NH₃⁹⁺ as a triangle with a tail: a lower bound from the local energy of a combination of Slater functions

An electron moves around these fixed nuclei, with positions (x, y, z) in bohr:
  1: charge 7 at (0.001, 0, 0)
  2: charge 1 at (−0.432, 0.25, 0)
  3: charge 1 at (−0.432, −0.25, 0)
  4: charge 1 at (0.512, 0, 0)
E is the ground-state energy. In atomic units, without the constant repulsion between the nuclei, H = −∇²/2 + V, where V is the sum over the nuclei of −(charge)/(distance from the nucleus). Write Δ for ∇².
A variational calculation with many Gaussians gives E ≈ −30.455 (computed). The task is to prove a lower bound without a basis set.

Terms that are alike share a coefficient, and are written as sums:
  Σ is over all the nuclei
  Σ_A is over nucleus 1
  Σ_B is over nuclei 2 and 3
  Σ_C is over nucleus 4
  Σ_K is over the pairs (1, 2) and (1, 3), 0.50 apart
  Σ_L is over the pair (1, 4), 0.51 apart
  Σ_M is over the pair (2, 3), 0.50 apart
  Σ_T is over the triple (1, 2, 3)
Inside a sum, a, b and d are the electron's distances from the first, second and third nucleus. So |∇a| = 1 and Δa = 2/a, and c = ∇a·∇b is the cosine of the angle between the directions to the two nuclei. Also r² = x² + y² + z².

For a positive function P, which may have cusps but no kink across a surface, the local energy of φ = P is
  W = Hφ/φ = V − ΔP/(2P).
For any state ψ, integration by parts gives ⟨ψ|H − W|ψ⟩ = ∫|∇ψ − ψ∇φ/φ|²/2 ≥ 0, so E ≥ inf W (Barta's inequality). If P is a linear combination of fixed functions, W ≥ a given bound is one linear constraint on the coefficients for each point, so the best bound comes from linear programs, and needs no integrals. Only a few constraints are active. Adding a multiple of f to P changes W at the rate ((V − W)f − Δf/2)/P. The sum of these rates, weighted by the active constraints' Lagrange multipliers, is the rate at which the best bound starts to change, so it gives the coefficient's sign. The exception is an f that outgrows P far away, as a negative coefficient would then make P negative. Limits are for ε → 0⁺. Where W diverges, the constraint is that its leading coefficient is not negative, and the rates are those of that coefficient. The rates use the printed coefficients. Multipliers and optimized values are only computed. The multipliers add up to 1, apart from those where W diverges, and negligible ones are left out. “Proved” means that P > 0 and W ≥ the bound were verified for all configurations by interval arithmetic on boxes, with 1/r as a coordinate far away, and with each pole bounded through its coefficient. Proved bounds are rounded down, and the gaps and their percentages come from the bounds and E as printed.

Far away, W tends to −k²/2 if P falls off as exp(−kr), so the bound can only approach E if k ≤ √(−2E) ≈ 7.80. Start with equal orbitals on all the nuclei, P = Σ(exp(−7.3a)). At a nucleus, W has a pole with coefficient 7.3/P minus the charge. For one nucleus of each kind:
  nucleus 1: P ≈ 1.076, coefficient −0.216
  nucleus 2: P ≈ 1.053, coefficient 5.933
  nucleus 4: P ≈ 1.026, coefficient 6.115
A negative pole leaves W unbounded below, so this gives no bound.

Each new term comes from a scan of simple ones, with exponents and constants sized from the variational calculation. Every candidate in turn is added, with all the coefficients roughly optimized, and is set aside if that fails or makes them very large. One of the rest is picked by how close its bound comes to the computed E, with a penalty for a long formula. The other candidates shown are sampled afterwards, favouring those that gain, but leaving out any that beat it or nearly tie. Pairs of the candidates shown are tried too, though some may be skipped. A pair is kept only if it looks clearly better than those tried that include the term picked and have no tiny coefficient. The search also tries dropping a term that it added earlier. These tries are reported only when they are adopted.

Round 1. About 120 candidates are tried for a term βf, including these:
  f = Σ_M((a + b) exp(−3.65a − 3.65b)), Δf = Σ_M((2/a − 7.3(a + b)/a + 2/b − 7.3(a + b)/b − 14.6(1 + c) + 26.645(1 + c)(a + b)) exp(−3.65a − 3.65b)). It outgrows P far away, so β ≥ 0.
  f = Σ_B(exp(−7.3a)), Δf = Σ_B((53.29 − 14.6/a) exp(−7.3a)).
  f = Σ_K(exp(−7.3a)/(0.2 + b)), Δf = Σ_K((−14.6/(a(0.2 + b)) + 53.29/(0.2 + b) − 2/(b(0.2 + b)²) + 14.6c/(0.2 + b)² + 2/(0.2 + b)³) exp(−7.3a)).
  f = Σ_A(a² exp(−10a)), Δf = Σ_A((6 − 60a + 100a²) exp(−10a)).
With all the coefficients optimized again:
  f | best β | bound
  Σ_M((a + b) exp(−3.65a − 3.65b)) | no bound
  Σ_B(exp(−7.3a)) | −0.99 | −36
  Σ_K(exp(−7.3a)/(0.2 + b)) | 0.27 | −37
  Σ_A(a² exp(−10a)) | no bound
Keep Σ_B(exp(−7.3a)), so that P = Σ(exp(−7.3a)) + β Σ_B(exp(−7.3a)).
With β = −0.99, E ≥ −35.7 is proved, which leaves a gap of 5.2 to the computed E.
At the optimum, the active constraints are:
  (1) (0.17, 0, 0), 0.17 from nucleus 1: multiplier 0.996
  (2) (−0.34, 0.18, 0), 0.12 from nucleus 2: multiplier 0.004

Round 2. About 120 candidates are tried for a term γf, including these:
  f = Σ_C(a exp(−7.3a)), Δf = Σ_C((2/a − 29.2 + 53.29a) exp(−7.3a)). It outgrows P far away, so γ ≥ 0.
  f = x² exp(−7.3√(0.03 + r²))/(0.03 + r²), Δf = (2/(0.03 + r²) − 51.1x²/((0.03 + r²)√(0.03 + r²)) − 14x²/(0.03 + r²)² + 53.29r²x²/(0.03 + r²)² + 36.5r²x²/((0.03 + r²)²√(0.03 + r²)) + 8r²x²/(0.03 + r²)³) exp(−7.3√(0.03 + r²)).
  f = Σ_L(ab exp(−10a − 10b)), Δf = Σ_L((2a/b + 2b/a − 20a(2 + c) − 20b(2 + c) + 2c + 200ab(1 + c)) exp(−10a − 10b)).
  f = Σ_C(exp(−10a)), Δf = Σ_C((100 − 20/a) exp(−10a)).
  f = Σ_T(abd exp(−2.5a − 2.5b − 2.5d)).
  f = x² exp(−7.3√(0.1 + r²))/(0.1 + r²), Δf = (2/(0.1 + r²) − 51.1x²/((0.1 + r²)√(0.1 + r²)) − 14x²/(0.1 + r²)² + 53.29r²x²/(0.1 + r²)² + 36.5r²x²/((0.1 + r²)²√(0.1 + r²)) + 8r²x²/(0.1 + r²)³) exp(−7.3√(0.1 + r²)).
  f = Σ_L((b² − a²) exp(−10b)), Δf = Σ_L((20a²/b − 60b − 100a² + 40ac + 100b²) exp(−10b)).
With all the coefficients optimized again:
  f | rates at (1), (2) | weighted sum | best γ | bound
  Σ_C(a exp(−7.3a)) | −0.32, −0.14 | −0.32 | no gain (meaning under about 1% of what is left to gain)
  x² exp(−7.3√(0.03 + r²))/(0.03 + r²) | 21, 8.8 | 21 | 0.096 | −33.7
  Σ_L(ab exp(−10a − 10b)) | 0.047, −0.0016 | 0.047 | 36 | −34.7
  Σ_C(exp(−10a)) | −2.8, −0.083 | −2.8 | −0.70 | −34.1
  Σ_T(abd exp(−2.5a − 2.5b − 2.5d)) | −0.051, −0.66 | −0.053 | no gain
  x² exp(−7.3√(0.1 + r²))/(0.1 + r²) | 2.4, 5.3 | 2.4 | 0.78 | −34.8
  Σ_L((b² − a²) exp(−10b)) | 0.64, −0.026 | 0.64 | 2.3 | −34.9
Keep x² exp(−7.3√(0.03 + r²))/(0.03 + r²), so that P = Σ(exp(−7.3a)) + β Σ_B(exp(−7.3a)) + γx² exp(−7.3√(0.03 + r²))/(0.03 + r²).
With γ = 0.1 and β = −0.98, E ≥ −33.8 is proved, which leaves a gap of 3.3.

Round 3. So far k = 7.3. Try other values in P = Σ(exp(−ka)) + β Σ_B(exp(−ka)) + γx² exp(−k√(0.03 + r²))/(0.03 + r²), optimizing the coefficients for each:
  k = 5.6: no bound
  k = 6.2: no bound
  k = 6.7: no bound
  k = 7.3: −33.7
  k = 7.8: −35.1
So k stays at 7.3.

Round 4. About 120 candidates are tried for a term δf, including these:
  f = x² exp(−10√(0.1 + r²)), Δf = (2 + 100r²x²/(0.1 + r²) + 10r²x²/((0.1 + r²)√(0.1 + r²)) − 70x²/√(0.1 + r²)) exp(−10√(0.1 + r²)).
  f = x exp(−10√(0.03 + r²)), Δf = (100r²x/(0.03 + r²) + 10r²x/((0.03 + r²)√(0.03 + r²)) − 50x/√(0.03 + r²)) exp(−10√(0.03 + r²)).
  f = Σ_T(exp(−2.5a − 2.5b − 2.5d)).
  f = Σ_C(exp(−7.3a)), Δf = Σ_C((53.29 − 14.6/a) exp(−7.3a)).
  f = Σ_K(exp(−3.65a − 3.65b)/(a + b)), Δf = Σ_K((−7.3/(a(a + b)) − 7.3/(b(a + b)) + 26.645(1 + c)/(a + b) − 2/(a(a + b)²) − 2/(b(a + b)²) + 14.6(1 + c)/(a + b)² + 4(1 + c)/(a + b)³) exp(−3.65a − 3.65b)).
  f = Σ_M(exp(−5.84a − 1.46b) + exp(−1.46a − 5.84b)), Δf = Σ_M((−11.68/a − 2.92/b + 2.1316(17 + 8c)) exp(−5.84a − 1.46b) + (−2.92/a − 11.68/b + 2.1316(17 + 8c)) exp(−1.46a − 5.84b)).
With all the coefficients optimized again:
  f | best δ | bound
  x² exp(−10√(0.1 + r²)) | −1.7 | −33.7
  x exp(−10√(0.03 + r²)) | 0.32 | −33.4
  Σ_T(exp(−2.5a − 2.5b − 2.5d)) | no gain
  Σ_C(exp(−7.3a)) | −0.99 | −32.2
  Σ_K(exp(−3.65a − 3.65b)/(a + b)) | no gain
  Σ_M(exp(−5.84a − 1.46b) + exp(−1.46a − 5.84b)) | no gain
Keep Σ_C(exp(−7.3a)), so that P = Σ(exp(−7.3a)) + β Σ_B(exp(−7.3a)) + γx² exp(−7.3√(0.03 + r²))/(0.03 + r²) + δ Σ_C(exp(−7.3a)).
With δ = −0.98, γ = 0.1 and β = −0.95, E ≥ −32.26 is proved, which leaves a gap of 1.8.

Round 5. About 120 candidates are tried for a term ηf, including these:
  f = Σ_K(exp(−3.65a − 3.65b)), Δf = Σ_K((−7.3/a − 7.3/b + 26.645(1 + c)) exp(−3.65a − 3.65b)).
  f = Σ_K(exp(−5.84a − 1.46b)), Δf = Σ_K((−11.68/a − 2.92/b + 2.1316(17 + 8c)) exp(−5.84a − 1.46b)).
  f = x² exp(−10√(0.03 + r²)), Δf = (2 + 100r²x²/(0.03 + r²) + 10r²x²/((0.03 + r²)√(0.03 + r²)) − 70x²/√(0.03 + r²)) exp(−10√(0.03 + r²)).
  f = Σ_B(a² exp(−10a)), Δf = Σ_B((6 − 60a + 100a²) exp(−10a)).
  f = Σ_L((a − b) exp(−7.3a)), Δf = Σ_L((2/a − 14.6(a − b)/a − 2/b + 14.6(c − 1) + 53.29(a − b)) exp(−7.3a)).
  f = Σ_L((a² − b²) exp(−20a)), Δf = Σ_L((−120a + 40b²/a + 400a² − 400b² + 80bc) exp(−20a)).
With all the coefficients optimized again:
  f | best η | bound
  Σ_K(exp(−3.65a − 3.65b)) | 0.062 | −31.36
  Σ_K(exp(−5.84a − 1.46b)) | 0.12 | −31.28
  x² exp(−10√(0.03 + r²)) | 4.6 | −32.08
  Σ_B(a² exp(−10a)) | 1.1 | −31.81
  Σ_L((a − b) exp(−7.3a)) | no gain
  Σ_L((a² − b²) exp(−20a)) | 0.084 | −32.15
Keep Σ_K(exp(−5.84a − 1.46b)), so that P = Σ(exp(−7.3a)) + β Σ_B(exp(−7.3a)) + γx² exp(−7.3√(0.03 + r²))/(0.03 + r²) + δ Σ_C(exp(−7.3a)) + η Σ_K(exp(−5.84a − 1.46b)).
With η = 0.12, δ = −0.94, γ = 0.066 and β = −0.988, E ≥ −31.29 is proved, which leaves a gap of 0.84.
At the optimum, the active constraints are:
  (1) (0.03, 0.17, 0), 0.17 from nucleus 1: multiplier 0.66
  (2) (0.28, 0, 0), 0.23 from nucleus 4: multiplier 0.28
  (3) (−0.43, 0, 0), 0.25 from nuclei 2 and 3: multiplier 0.06

Round 6. About 120 candidates are tried for a term ζf, including these:
  f = Σ_A(a exp(−7.3a)), Δf = Σ_A((2/a − 29.2 + 53.29a) exp(−7.3a)). It outgrows P far away, so ζ ≥ 0.
  f = Σ_L(b exp(−7.3a)), Δf = Σ_L((2/b − 14.6b/a + 53.29b − 14.6c) exp(−7.3a)). It outgrows P far away, so ζ ≥ 0.
  f = Σ_M((a² − b²) exp(−20a) + (b² − a²) exp(−20b)), Δf = Σ_M((−120a + 40b²/a + 400a² − 400b² + 80bc) exp(−20a) + (40a²/b − 120b − 400a² + 80ac + 400b²) exp(−20b)).
  f = x² exp(−7.3√(0.1 + r²))/(0.1 + r²).
  f = Σ_L((a − b) exp(−7.3a)).
  f = Σ_A(exp(−7.3a)/(0.5 + a)), Δf = Σ_A((−14.6/(a(0.5 + a)) + 53.29/(0.5 + a) − 2/(a(0.5 + a)²) + 14.6/(0.5 + a)² + 2/(0.5 + a)³) exp(−7.3a)).
With all the coefficients optimized again:
  f | rates at (1), (2), (3) | weighted sum | best ζ | bound
  Σ_A(a exp(−7.3a)) | 1.4, 2.7, 2.3 | 1.8 | 0.14 | −31.11
  Σ_L(b exp(−7.3a)) | −0.32, −9.6, 1.9 | −2.8 | no gain
  Σ_M((a² − b²) exp(−20a) + (b² − a²) exp(−20b)) | 0.0083, 0.000023, 4.3 | 0.26 | no gain
  x² exp(−7.3√(0.1 + r²))/(0.1 + r²) | −1.6, 5.7, 5.2 | 0.85 | 0.27 | −31.15
  Σ_L((a − b) exp(−7.3a)) | 1.7, 12, 0.45 | 4.5 | 0.10 | −30.89
  Σ_A(exp(−7.3a)/(0.5 + a)) | −4.9, −8.0, −7.6 | −5.9 | −0.038 | −31.07
Keep Σ_L((a − b) exp(−7.3a)), so that P = Σ(exp(−7.3a)) + β Σ_B(exp(−7.3a)) + γx² exp(−7.3√(0.03 + r²))/(0.03 + r²) + δ Σ_C(exp(−7.3a)) + η Σ_K(exp(−5.84a − 1.46b)) + ζ Σ_L((a − b) exp(−7.3a)).
With ζ = 0.104, η = 0.147, δ = −0.96, γ = 0.026 and β = −0.977, E ≥ −30.91 is proved, which leaves a gap of 0.46.
At the optimum, the active constraints are:
  (1) (0, 0, 0.1), 0.10 from nucleus 1: multiplier 0.55
  (2) (−0.36, 0, 0), 0.26 from nuclei 2 and 3: multiplier 0.26
  (3) (0.29, 0, 0), 0.22 from nucleus 4: multiplier 0.19
  (4) (0.001 + ε, 0, 0), on nucleus 1: the coefficient of 1/ε in W, multiplier 0.98

Round 7. About 110 candidates are tried for a term κf, including these:
  f = Σ_K(b² exp(−7.3a)), Δf = Σ_K((6 − 14.6b²/a + 53.29b² − 29.2bc) exp(−7.3a)). It outgrows P far away, so κ ≥ 0.
  f = x² exp(−10√(0.1 + r²)).
  f = Σ_T(abd exp(−2.5a − 2.5b − 2.5d)).
  f = Σ_L(exp(−7.3a)/(0.5 + b)), Δf = Σ_L((−14.6/(a(0.5 + b)) + 53.29/(0.5 + b) − 2/(b(0.5 + b)²) + 14.6c/(0.5 + b)² + 2/(0.5 + b)³) exp(−7.3a)).
  f = Σ_L((b − a) exp(−7.3b)), Δf = Σ_L((−2/a + 2/b − 14.6(b − a)/b + 14.6(c − 1) + 53.29(b − a)) exp(−7.3b)).
  f = Σ_K(exp(−7.3a)/(0.2 + b)).
  f = Σ_B(a² exp(−7.3a)), Δf = Σ_B((6 − 43.8a + 53.29a²) exp(−7.3a)). It outgrows P far away, so κ ≥ 0.
With all the coefficients optimized again:
  f | best κ | bound
  Σ_K(b² exp(−7.3a)) | no gain
  x² exp(−10√(0.1 + r²)) | 2.9 | −30.64
  Σ_T(abd exp(−2.5a − 2.5b − 2.5d)) | no gain
  Σ_L(exp(−7.3a)/(0.5 + b)) | 0.12 | −30.77
  Σ_L((b − a) exp(−7.3b)) | 0.039 | −30.79
  Σ_K(exp(−7.3a)/(0.2 + b)) | 0.0088 | −30.88
  Σ_B(a² exp(−7.3a)) | 0.081 | −30.88
Keep x² exp(−10√(0.1 + r²)), so that P = Σ(exp(−7.3a)) + β Σ_B(exp(−7.3a)) + γx² exp(−7.3√(0.03 + r²))/(0.03 + r²) + δ Σ_C(exp(−7.3a)) + η Σ_K(exp(−5.84a − 1.46b)) + ζ Σ_L((a − b) exp(−7.3a)) + κx² exp(−10√(0.1 + r²)).
With κ = 3, ζ = 0.114, η = 0.1447, δ = −0.9814, γ = −0.0136 and β = −0.9905, E ≥ −30.652 is proved, which leaves a gap of 0.20.

In all, P = Σ(exp(−7.3a)) − 0.9905 Σ_B(exp(−7.3a)) − 0.0136x² exp(−7.3√(0.03 + r²))/(0.03 + r²) − 0.9814 Σ_C(exp(−7.3a)) + 0.1447 Σ_K(exp(−5.84a − 1.46b)) + 0.114 Σ_L((a − b) exp(−7.3a)) + 3x² exp(−10√(0.1 + r²))
gives E ≥ −30.652. The gap is 0.65% of the binding energy, −E.